Raising a lower bound one Pauli string at a time: three empty orbitals and three lone pairs of protonated hydrogen cyanide with its C–N bond stretched to 2.35 Å

Protonated hydrogen cyanide (CH₂N⁺, SMILES C#[NH+]), with its C–N bond stretched from 1.13 to 2.35 Å. It lies along z. We keep 6 electrons in 6 localized RHF/6-31G orbitals, and freeze the other 8. Filled in the mean field: 1 = sp(C), 2 = px(N), 3 = py(N). Empty: 4 = px(C), 5 = py(C), 6 = pz(N).

We keep only the states in which each of the orbital pairs (1, 4), (2, 6) and (3, 5) holds one up and one down electron. Each electron is then a qubit, which is 0 in the first orbital of its pair and 1 in the second. Qubits 1, 2 and 3 are the pairs' up electrons, and 4, 5 and 6 their down electrons. Leaving out states can only raise the energy, so a lower bound for these qubits is not one for the whole active space. In Pauli strings, with rounded coefficients in millihartree and without its constant or any very small terms, H is defined as the average of this sum and its image under the exchange of qubits 1 ↔ 4, 2 ↔ 5 and 3 ↔ 6:
−321 Z1 − 40 Z2 + 188 X3 − 412 Z3 + 44 X1X2 − 33 Y1Y2 + 27 Z1Z2 − 17 Z1X3 + 28 Z1Z3 + 82 X1X4 + 35 Z1Z4 − 6 X1X5 − 17 Z1Z5 + 3 Z1Z6 + 5 Z2X3 − 8 Z2Z3 + 37 X2X5 + 43 Z2Z5 + 7 Z2X6 − 10 Z2Z6 + 56 X3X6 − 184 X3Z6 + 155 Z3Z6

E₀ is the lowest eigenvalue of this H. Its energy is linear in the moments, the expectation values of Pauli strings. As H is real, we can take the state to be real, so that strings with an odd number of Y's have moment zero. We also average the state over the exchange, so that a string and its image have the same moment. Minimizing ⟨H⟩ over all values of the moments that meet a chosen set of necessary conditions is a semidefinite program, and gives a lower bound (the moment or sum-of-squares hierarchy, or bootstrap).

The conditions that we impose are:
- Box bounds: every moment is within ±1.
- The square O†O has ⟨O†O⟩ ≥ 0 for every real combination O of the operators in a chosen basis, so that their moment matrix ⟨A†B⟩ is positive semidefinite. The basis can hold 1 and any string on one or two qubits, times i if it has an odd number of Y's. Products follow from X² = Y² = Z² = 1, XY = iZ, YZ = iX and ZX = iY. A moment enters the program when it first appears in H or in a condition, so a larger basis can bring new unknowns. So we test a candidate on the known part of its matrix, leaving out the operators whose products with it are new moments.

This H is small enough to diagonalize, so we do that first. To make a trial state, we take the main kets of the exact lowest state, and optimize and round their amplitudes. This trial state, which we don't normalize, gives an upper bound. Its kets give the qubits in order, with Z = 1 on 0 and Z = −1 on 1.
ψ = 200|010000⟩ − 200|000010⟩ − 63|001010⟩ + 63|010001⟩ + 57|011000⟩ − 57|000011⟩ − 42|011001⟩ + 42|001011⟩ − 28|110100⟩ + 28|100110⟩ + 27|110010⟩ − 27|010110⟩ − 17|100000⟩ + 17|000100⟩ + 8|101110⟩ − 8|011110⟩ − 8|110101⟩ + 8|110011⟩ − 7|111100⟩ + 7|111010⟩ + 7|100111⟩ − 7|010111⟩ + 5|111101⟩ − 5|111011⟩ − 5|101111⟩ + 5|011111⟩ + 4|001100⟩ − 4|100001⟩ + 2|101001⟩ − 2|001101⟩
Its energy is U ≈ −625.588, and its correlation energy, counted from its first ket, is 71. By the gap we mean U minus the lower bound, and by a gain or loss a rise or fall of the lower bound. We also use E₀ to judge our progress and decide when to stop.

We start with these operators in the basis:
Basis: 1, Z1, Z2, X3, Z3, Z4, Z5, X6, Z6, X1X2, Y1Y2, X1X4, Z1Z4, X2X5, Z2Z5, X3X6, X3Z6, Z3X6, Z3Z6, X4X5, Y4Y5
The bound is then −647.67.

At each step we look for single operators or small groups that would rule out the current minimizer, and shortlist them, mainly by cheap estimates that use ψ. We try each candidate by solving again, and keep the one that raises the bound most per operator. Those that we show or work through are picked afterwards: the winner, and a sample that favours large gains and violations. Choices are made before rounding, and ties or very near ties are broken arbitrarily. Gains, losses and computed bounds follow from the rounded gaps, so a very small gain or loss shows as zero. Moments, matrix entries, weights and other diagnostics are each rounded from unrounded values, so they can disagree in the last digits, or show as zero when small. Numbers are computed in floating point unless they are called proved. Proved bounds are rounded outwards, and the windows between them come from the printed numbers, as do percentages. By the minimizer we mean the optimal moments, taken near their analytic centre if they aren't unique.

The dual solution is a certificate: it writes ⟨H⟩ as the bound plus nonnegative terms, such as weighted squares. A term's slack is its value in ψ, so the slacks add up to the gap and show where the bound, or ψ, falls short. In a tight certificate, an operator's square can therefore have a large weight only if the operator nearly annihilates ψ. A certificate's split into squares isn't unique, so squares that we quote in different places can come from different splits. If a square averages to −v at the minimizer, forcing it up to zero should raise the bound by about kv²/2, where k is its stiffness. A new operator often gains more than that, since it allows other squares too. One extra solve gives the stiffness of every square: 1/k = gᵀ(∇²Φ)⁻¹g, where g is the gradient of that average with respect to the independent moments, and Φ = −μ Σ log det is the interior-point solver's barrier, summed over the blocks and scalar inequalities, at the central path's point with μ = gap/200.

Step 1. The gap is 22.08. We try 25 candidates, and show 7.
Terms with most slack, taking at most one from each block: the square of Z1 − Z4 − 0.39 X1X2 + 0.39 X4X5 + … with weight 13 has 7.
The off-diagonal moments that lower the minimizer's energy most, relative to ψ, are ⟨X1X4⟩ = −0.39 (−0.29 in ψ; coefficient 82 in ⟨H⟩, counting every term with this moment), ⟨Z1X3⟩ = 0.67 (0.37 in ψ; coefficient −17 in ⟨H⟩), ⟨X1X2⟩ = −0.33 (−0.23 in ψ; coefficient 44 in ⟨H⟩) and ⟨X3Z6⟩ = 0.607 (0.589 in ψ; coefficient −184 in ⟨H⟩).
add | lowest eigenvector of the enlarged matrix | eigenvalue −v | eigenvector's square in ψ | k | kv²/2 | gain
Z1X3 | 0.6 Z1X3 − 0.4 Z6 − 0.3 Z4 + 0.3 Z1Z4 + … | −0.49 | 0.061 | 22 | 2.6 | 5.92
iZ1Y3 | 0.6 iZ1Y3 − 0.5 Z3Z6 − 0.4 Z3 − 0.3 Z1Z4 + … | −0.45 | 0.089 | 62 | 6.3 | 9.27
Z1Z3 | 0.6 Z1Z3 − 0.4 Z1 − 0.4 Z3 − 0.2 Z1Z4 + … | −0.61 | 0.22 | 38 | 7.1 | 8.27
iY1X4 | 0.6 X1X4 + 0.5 iY1X4 + 0.3 Z1 − 0.3 Z4 + … | −0.51 | 0.17 | 130 | 17 | 8.95
iZ3Y6 | 0.6 iZ3Y6 + 0.4 Z3X6 − 0.3 Z6 + 0.3 X6 + … | −0.57 | 0.41 | 47 | 7.6 | 9.21
Z4X6 | 0.6 Z4X6 − 0.4 Z3 − 0.3 Z1 + 0.3 Z1Z4 + … | −0.49 | 0.061 | 22 | 2.6 | 5.92
iZ4Y6 | 0.6 iZ4Y6 − 0.5 Z3Z6 − 0.4 Z6 − 0.3 Z1Z4 + … | −0.45 | 0.089 | 62 | 6.3 | 9.27
We keep iZ1Y3. The new certificate has iZ1Y3 in the square of Z1 + 0.97 Z3Z6 − 0.81 iZ1Y3 + 0.61 Z3 − 0.98 + …, with weight 7.6, and its cross terms with iZ1Y3 supply −7.5 of the coefficient −17 of ⟨Z1X3⟩ in ⟨H⟩.

Step 2. The gap is 12.81. We try 29 candidates, and show 8.
Terms with most slack: the square of Z1 − 0.93 Z4 − 0.3 Z5 + 0.29 X4X5 + … with weight 18 has 6.2.
Off the diagonal, the energy is lowered most by ⟨X3⟩ = 0.35 (0.39 in ψ; coefficient 188 in ⟨H⟩), ⟨X1X4⟩ = −0.37 (−0.29 in ψ; coefficient 82 in ⟨H⟩), ⟨X1X2⟩ = −0.32 (−0.23 in ψ; coefficient 44 in ⟨H⟩) and ⟨X3X6⟩ = −0.25 (−0.20 in ψ; coefficient 56 in ⟨H⟩).
The minimizer has ⟨Z1Z3⟩ = 0.52 (0.73 in ψ), ⟨Z1⟩ = 0.88 and ⟨Z3⟩ = 0.75. For O = Z1 + Z3 − Z1Z3 − 1,
⟨O†O⟩ = 4 + 4⟨Z1Z3⟩ − 4⟨Z3⟩ − 4⟨Z1⟩ = 4.00 + 2.08 − 3.00 − 3.52 = −0.44, against 0.038 in ψ.
Adding Z1Z3 would bring in 6 new moments, and give the enlarged matrix the lowest eigenvalue −0.23, whose eigenvector's square has stiffness 22, which suggests a gain of 0.58. It gains 1.58.
Other candidates:
add | eigenvector | −v | in ψ | k | kv²/2 | gain
iY6 | 0.6 iY6 + 0.4 X6 + 0.4 Z3X6 + 0.4 X1X2 + … | −0.17 | 0.35 | 13 | 0.19 | 1.04
Z1Z2 | 0.6 Z1Z2 − 0.3 Z1 + 0.3 Z5 − 0.3 Z1Z4 + … | −0.42 | 0.048 | 68 | 6.0 | 5.83
iY1X4 | 0.6 X1X4 + 0.5 iY1X4 + 0.3 Z1 − 0.3 Z4 + … | −0.38 | 0.094 | 42 | 3.0 | 4.96
Z1Z5, Z2Z4, iX4Y5 | 0.5 Z2Z4 + 0.5 Z1Z5 + 0.4 Z1Z4 + 0.4 Z2Z5 + … | −0.57 | 0.007 | 17 | 2.8 | 7.06
iX2Y4 | 0.5 Z4 − 0.5 iX2Y4 + 0.5 X4X5 + 0.2 Z5 + … | −0.27 | 0.16 | 62 | 2.3 | 3.13
Y2Y5 | 0.7 X2X5 − 0.5 Y2Y5 + 0.3 Z2Z5 + 0.3 + … | −0.17 | 0.042 | 130 | 1.9 | 1.72
Z4Z5 | 0.6 Z4Z5 − 0.3 Z4 + 0.3 Z2 − 0.3 Z1Z4 + … | −0.42 | 0.048 | 68 | 6.0 | 5.83
We keep Z1Z2. To see why Z1Z2 and Z2 go together, note that Z1Z2|010000⟩ = Z2|010000⟩. So this ket of ψ is annihilated by Z1Z2 − Z2. Its square averages to 0.12 in ψ, against 1.0 for Z1Z2 alone. The new certificate has Z1Z2 in the square of Z1 + 0.73 X2X5 − 0.54 Z1Z2 − 0.52 X1X2 + 0.26 Z2 − 0.71 + …, with weight 18, and its cross terms with Z1Z2 supply −10 of the coefficient −33 of ⟨Y1Y2⟩ in ⟨H⟩.

Step 3. The gap is 6.98. We try 27 candidates, and show 11.
(a) The minimizer has ⟨X1X2Z3⟩ = −0.456 (−0.19 in ψ; coefficient 0 in ⟨H⟩) and ⟨Z1⟩ = 0.913. For O = Z3 − 0.9 Z1Z3 + 0.4 X1X2,
⟨O†O⟩ = 1.97 − 1.8⟨Z1⟩ + 0.8⟨X1X2Z3⟩ = 1.970 − 1.643 − 0.365 = −0.038, against 0.12 in ψ.
Adding Z1Z3 would bring in 5 new moments, and give eigenvalue −0.16 and stiffness 58, so we expect 0.74. It gains 1.48.
(b) The minimizer has ⟨X1X5⟩ = 0.55 (0.23 in ψ; coefficient −6 in ⟨H⟩), ⟨Y2Y5⟩ = −0.77 and ⟨Y1Y2Z5⟩ = −0.10. For O = X1X2 + 0.8 iY1X2 − 0.8 X2X5 + 0.5 Z2Z5,
⟨O†O⟩ = 2.53 − 1.6⟨Z1⟩ − 1.6⟨X1X5⟩ − 0.8⟨Y1Y2Z5⟩ + 0.8⟨Y2Y5⟩ = 2.53 − 1.46 − 0.88 + 0.08 − 0.62 = −0.35, against 0.033 in ψ.
Adding iY1X2 would bring in the new moment ⟨Z1X2X4⟩, and give eigenvalue −0.24 and stiffness 45, so we expect 1.3. It gains 3.25.
Gains from other candidates: iX1Y4 → 2.79; iY1X4 → 3.12; Y1Y4 → 1.99; X1X5 → 2.07; Z2X3 → 0.76; X2X4 → 1.89; Z2X6 → 0.84; X3Z5 → 0.83; Z5X6 → 0.69.
We keep iY1X2. Note that iY1X2|010000⟩ = −X1X2|010000⟩. So this ket of ψ is annihilated by iY1X2 + X1X2. Its square averages to 0.12 in ψ, against 1.0 for iY1X2 alone. The new certificate has iY1X2 in the square of X2X5 − 0.63 X1X2 − 0.59 iY1X2 + 1.3 + …, with weight 16.

Step 4. The gap is 3.73. We try 28 candidates, and show 10.
Terms with most slack: the square of Z5 − 0.93 Z1 + 0.92 iZ1Y3 + 0.8 Z2 + … with weight 4.3 has 2.0.
Off the diagonal, the energy is lowered most by ⟨X1X4⟩ = −0.32 (−0.29 in ψ; coefficient 82 in ⟨H⟩), ⟨Z2X6⟩ = −0.46 (−0.03 in ψ; coefficient 7 in ⟨H⟩), ⟨X1X2⟩ = −0.27 (−0.23 in ψ; coefficient 44 in ⟨H⟩) and ⟨X3X6⟩ = −0.210 (−0.196 in ψ; coefficient 56 in ⟨H⟩).
The minimizer has ⟨X1Z3X4Z6⟩ = −0.44 (−0.21 in ψ; coefficient 0 in ⟨H⟩), ⟨Z1⟩ = 0.921, ⟨Y3Y6⟩ = 0.48 and ⟨X1X3X4X6⟩ = −0.05. For O = X1X4 + 0.9 iY1X4 + 0.5 Z3Z6 + 0.3 X3X6,
⟨O†O⟩ = 2.15 − 1.8⟨Z1⟩ + ⟨X1Z3X4Z6⟩ + 0.6⟨X1X3X4X6⟩ − 0.3⟨Y3Y6⟩ = 2.150 − 1.658 − 0.440 − 0.030 − 0.144 = −0.122, against 0.13 in ψ.
Adding iY1X4 would bring in the new moment ⟨Z1Y2Y4⟩, and give eigenvalue −0.17 and stiffness 58, so we expect 0.84. It gains 1.23.
Other candidates:
add | eigenvector | −v | in ψ | k | kv²/2 | gain
iX1Y4 | 0.6 X1X4 + 0.5 iX1Y4 + 0.4 Z3Z6 − 0.2 Z1Z4 + … | −0.16 | 0.031 | 51 | 0.65 | 1.13
Y1Y5 | 0.7 Y1Y2 + 0.5 Y1Y5 − 0.5 Y4Y5 + 0.08 Z5 + … | −0.28 | 0.29 | 4.6 | 0.18 | 0.38
iZ2Y3 | 0.5 Z3 − 0.4 iZ2Y3 + 0.4 Z3Z6 + 0.3 X3X6 + … | −0.21 | 0.23 | 21 | 0.46 | 0.58
iY2X5 | 0.7 iY2X5 + 0.3 Z2 + 0.3 Z1Z2 + 0.3 Z3X6 + … | −0.35 | 0.29 | 12 | 0.74 | 1.45
Z2X6 | 0.5 Z2X6 + 0.4 X2X5 + 0.4 Z3 − 0.3 Z3Z6 + … | −0.35 | 0.22 | 10 | 0.61 | 0.71
iZ2Y6 | 0.5 Z3Z6 + 0.4 iZ2Y6 + 0.4 Z6 − 0.4 Z3 + … | −0.22 | 0.22 | 20 | 0.48 | 0.52
iY3Z5 | 0.5 Z3Z6 + 0.4 Z3 + 0.4 iY3Z5 − 0.4 Z6 + … | −0.23 | 0.23 | 23 | 0.61 | 0.85
iY3Z6 | 0.6 iY3Z6 + 0.5 X3Z6 + 0.3 Z5 + 0.3 X3 + … | −0.24 | 0.29 | 25 | 0.72 | 1.43
iZ3Y6 | 0.6 iZ3Y6 + 0.5 Z3X6 + 0.3 X6 − 0.3 Y1Y2 + … | −0.26 | 0.30 | 20 | 0.68 | 1.51
We keep iZ3Y6.

Step 5. The gap is 2.219. We try 29 candidates, and show 11.
(a) The minimizer has ⟨Y1Y2Y4Y5⟩ = 0.67 (−0.28 in ψ; coefficient 0 in ⟨H⟩) and ⟨Z1⟩ = 0.92. For O = Y4Y5 − 0.8 iX4Y5 − 0.6 Y1Y2,
⟨O†O⟩ = 2 − 1.6⟨Z1⟩ − 1.2⟨Y1Y2Y4Y5⟩ = 2.00 − 1.47 − 0.80 = −0.27, against 0.83 in ψ.
Adding iX4Y5 would bring in 4 new moments, and give eigenvalue −0.25 and stiffness 8.1, so we expect 0.25. It gains 0.572.
(b) The minimizer has ⟨X1Z3X4Z6⟩ = −0.45 (−0.21 in ψ; coefficient 0 in ⟨H⟩), ⟨Y1Y3X4⟩ = 0.00 and ⟨Z1X3Z6⟩ = 0.55. For O = X1X4 + 0.9 iY1X4 + 0.6 Z3Z6 − 0.3 iZ1Y3,
⟨O†O⟩ = 2.26 − 1.8⟨Z1⟩ + 1.2⟨X1Z3X4Z6⟩ − 0.6⟨Y1Y3X4⟩ − 0.36⟨Z1X3Z6⟩ = 2.260 − 1.656 − 0.540 + 0.000 − 0.198 = −0.134, against 0.12 in ψ.
Adding iY1X4 would bring in the new moments ⟨Z1Y2Y4⟩ and ⟨X1Y3Y4Z6⟩, and give eigenvalue −0.16 and stiffness 35, so we expect 0.45. It gains 1.157.
Gains from other candidates: iX1Y2 → 0.628; iX1Y4 → 1.091; Y1Y4 → 0.351; X1X5 → 0.262; Y1Y5 → 0.419; Z1Z5 → 0.199; iY2X4 → 0.608; Y2Y4 → 0.252; iX2Y5 → 0.443.
We keep iY1X4. Note that iY1X4|010000⟩ = −X1X4|010000⟩. So this ket of ψ is annihilated by iY1X4 + X1X4. Its square averages to 0.12 in ψ, against 1.0 for iY1X4 alone. The new certificate has iY1X4 in the square of iY1X4 + 0.82 X1X4 + 0.65 X2X5 + 0.58 Z1 + …, with weight 12, and its cross terms with iY1X4 supply 14 of the coefficient 82 of ⟨X1X4⟩ in ⟨H⟩.

Step 6. The gap is 1.062. We try 28 candidates, and show 7.
Terms with most slack: the square of Z1 − 0.96 X1X4 − 0.82 Z2Z5 − 3.15 + … with weight 7.5 has 0.34.
add | eigenvector | −v | in ψ | k | kv²/2 | gain
iY3 | 0.6 iY3 + 0.4 X3 + 0.3 Z2 + 0.3 Z3X6 + … | −0.023 | 0.011 | 240 | 0.063 | 0.152
iX1Y2 | 0.7 Y1Y2 − 0.5 iX1Y2 − 0.4 Y4Y5 − 0.2 Z2 + … | −0.27 | 0.37 | 2.7 | 0.10 | 0.578
Y1Y5 | 0.7 Y1Y2 + 0.6 Y1Y5 − 0.5 Y4Y5 − 0.07 Z1Z2 + … | −0.37 | 0.30 | 2.2 | 0.15 | 0.480
Y1Y5, Y2Y4 | 0.5 Y1Y2 + 0.5 Y1Y5 − 0.5 Y2Y4 − 0.5 Y4Y5 + … | −1.0 | 0.07 | 0.90 | 0.45 | 0.542
iY2X5 | 0.6 iY2X5 + 0.4 Z2 − 0.3 X3 − 0.3 Z3X6 + … | −0.079 | 0.014 | 19 | 0.059 | 0.646
iY3Z5 | 0.7 Z3 − 0.2 X3X6 + 0.1 iY3Z5 − 0.3 + … | −0.012 | 0.017 | 550 | 0.040 | 0.079
Z4Z5 | 0.6 Z4Z5 + 0.6 Z1Z2 − 0.2 Z5 − 0.2 Z2 + … | −0.077 | 0.018 | 15 | 0.044 | 0.146
We keep iY2X5. Note that iY2X5|000010⟩ = Z2|010000⟩. These kets have amplitudes −200 and 200 in ψ, so they cancel in iY2X5 + Z2. Its square averages to 0.008 in ψ, against 1.0 for iY2X5 alone. The new certificate has iY2X5 in the square of Z2 + 0.92 iY2X5 − 0.91 Z2Z5 − 0.8 Z4 + …, with weight 16, and its cross terms with iY2X5 supply 29 of the coefficient 37 of ⟨X2X5⟩ in ⟨H⟩.

Step 7. The gap is 0.416. We try 29 candidates, and show 10.
(a) The minimizer has ⟨Y1Y2Y4Y5⟩ = 0.48 (−0.28 in ψ; coefficient 0 in ⟨H⟩), ⟨Y1Y4⟩ = 0.25 and ⟨Y2Y5⟩ = −0.95. For O = Y1Y2 + 0.9 Y1Y5 − 0.6 Y4Y5,
⟨O†O⟩ = 2.17 + 1.8⟨Y2Y5⟩ − 1.2⟨Y1Y2Y4Y5⟩ − 1.08⟨Y1Y4⟩ = 2.17 − 1.71 − 0.58 − 0.27 = −0.39, against 0.53 in ψ.
Adding Y1Y5 would bring in 10 new moments, and give eigenvalue −0.22 and stiffness 1.0, so we expect 0.024. It gains 0.090.
(b) The minimizer has ⟨Z1⟩ = 0.94, ⟨X1X2⟩ = −0.24 and ⟨Y1Y2Z5⟩ = −0.18. For O = Y1Y2 − 0.9 iX1Y2 − 0.5 Y4Y5 − 0.3 Z2,
⟨O†O⟩ = 2.15 − 1.8⟨Z1⟩ − ⟨Y1Y2Y4Y5⟩ + 0.54⟨X1X2⟩ + 0.3⟨Y1Y2Z5⟩ = 2.15 − 1.69 − 0.48 − 0.13 − 0.05 = −0.20, against 0.56 in ψ.
Adding iX1Y2 would bring in the new moment ⟨X1Y2Z3Y6⟩, and give eigenvalue −0.14 and stiffness 1.9, so we expect 0.019. It gains 0.170.
Gains from other candidates: iY3 → 0.087; iY6 → 0.060; iX1Y5 → 0.094; Z1Z5 → 0.090; iY2X4 → 0.103; Y2Y4 → 0.085; iX3Y6 → 0.036; iX4Y5 → 0.142.
We keep iX1Y2. Note that iX1Y2|010000⟩ = Y1Y2|010000⟩. So this ket of ψ is annihilated by iX1Y2 − Y1Y2. Its square averages to 0.12 in ψ, against 1.0 for iX1Y2 alone. The new certificate has iX1Y2 in the square of Z2 + 0.79 iX1Y2 + 0.76 Z5 − 0.58 Y1Y2 + …, with weight 20, and its cross terms with iX1Y2 supply 31 of the coefficient 44 of ⟨X1X2⟩ in ⟨H⟩.

Step 8. The gap is 0.246. We try 29 candidates, and show 6.
add | eigenvector | −v | in ψ | k | kv²/2 | gain
iY3 | 0.6 iY3 − 0.4 Z1Z4 + 0.3 X2X5 + 0.3 X3 + … | −0.0083 | 0.0012 | 170 | 0.006 | 0.050
iY6 | 0.6 iY6 − 0.4 Z1Z4 + 0.3 X2X5 + 0.3 X6 + … | −0.0089 | 0.0022 | 22 | 0.001 | 0.026
Z1X3, Z1X6 | 0.5 Z1X3 + 0.4 Z2 − 0.4 Z4 + 0.4 iZ1Y3 + … | −0.010 | 0.0037 | 2.7 | <0.001 | 0.033
iZ2Y3 | 0.5 X1X2 + 0.5 iY1X2 − 0.4 iX1Y2 − 0.03 iZ2Y3 + … | −0.00087 | 0.0011 | 9300 | 0.004 | 0.009
iX3Y6 | 0.6 iX3Y6 + 0.3 X3X6 − 0.3 Z1Z4 + 0.3 X2X5 + … | −0.014 | 0.0057 | 1.4 | <0.001 | 0.021
Z4Z5 | 0.6 Z4Z5 − 0.5 iZ3Y6 + 0.5 Z1Z2 + 0.2 Z6 + … | −0.014 | 0.0027 | 1.0 | <0.001 | 0.002
We keep iY3.

With 8 operators added, the bound is −625.784 and the gap is 0.196. We stop here, because little is left to gain in this way.

Putting every allowed operator into the basis would leave a gap of 0.097.

A cheaper search takes the candidate with the highest score per operator at each step, without trying the others. Let −v be the lowest eigenvalue that the candidate's block would have at the minimizer, and s the average in ψ of that eigenvector's square. From the same start, each score picks up to 8 operators, and stops sooner if it finds no candidate that fits. These are its picks, and the gap after each:
By the violation v: Z1Z3 → 13.81; iY3 → 10.65; Z1Z2 → 4.55; iX4Y5 → 3.17; X1X5 → 1.325; iY3X6 → 0.989; iY2X5 → 0.576; iY4X5 → 0.330.
By the relative violation v/(v + s): Y1Y4 → 18.46; iZ1Y3 → 9.69; Z1Z2 → 4.99; iY1X4 → 3.82; iY4X5 → 3.04; Y2Y5 → 2.522; Y2Y4 → 2.442; Z2Z4 → 2.342.
By their product v²/(v + s): Z1Z3 → 13.81; Z1Z2 → 8.14; X3Z5 → 6.05; iY3 → 4.11; X2X4 → 2.272; Z2X3 → 1.735; iY4X5 → 1.122; Y1Y5 → 0.689.
By the estimate kv²/2, capped at gap × v/(v + s): iX1Y4 → 13.13; Z4Z5 → 7.58; iZ4Y6 → 3.86; X3Z5 → 2.820; Z2X3 → 2.262; iZ1Y3 → 1.970; Z1X3 → 1.647; iY1X2 → 0.975.
The search above left 0.196 after 8 operators.

The sum-of-squares certificate for the conditions that we chose, rounded to rational numbers and verified in exact arithmetic, proves E₀ ≥ −625.785. These are some of its main squares:
weight | operator | slack
98 | Z1 + 0.29 iY1X4 − 0.25 Z1Z4 − 0.73 + … | 0.077
40 | Z3Z6 − 0.92 Z3 − 0.88 Z6 + 1.16 + … | 0.009
29 | Z2 + 0.59 iY1X2 + 0.49 X1X2 + 0.45 iY2X5 + … | 0.022
19 | X1X4 + 0.88 iY1X4 + 0.35 X2X5 + 0.8 + … | 0.026
15 | iZ3Y6 + 0.79 Z3X6 − 0.59 Z6 + 0.79 + … | 0.016
13 | X1X2 + 0.94 iY1X2 − 0.26 X2X5 − 0.21 X4X5 + … | 0.011

With the trial state, we have proved −625.785 ≤ E₀ ≤ −625.587, a window of 0.198, or 0.28% of ψ's correlation energy. Our earlier diagonalization gave E₀ ≈ −625.685, so the lower bound is off by 0.100 and the upper by 0.098.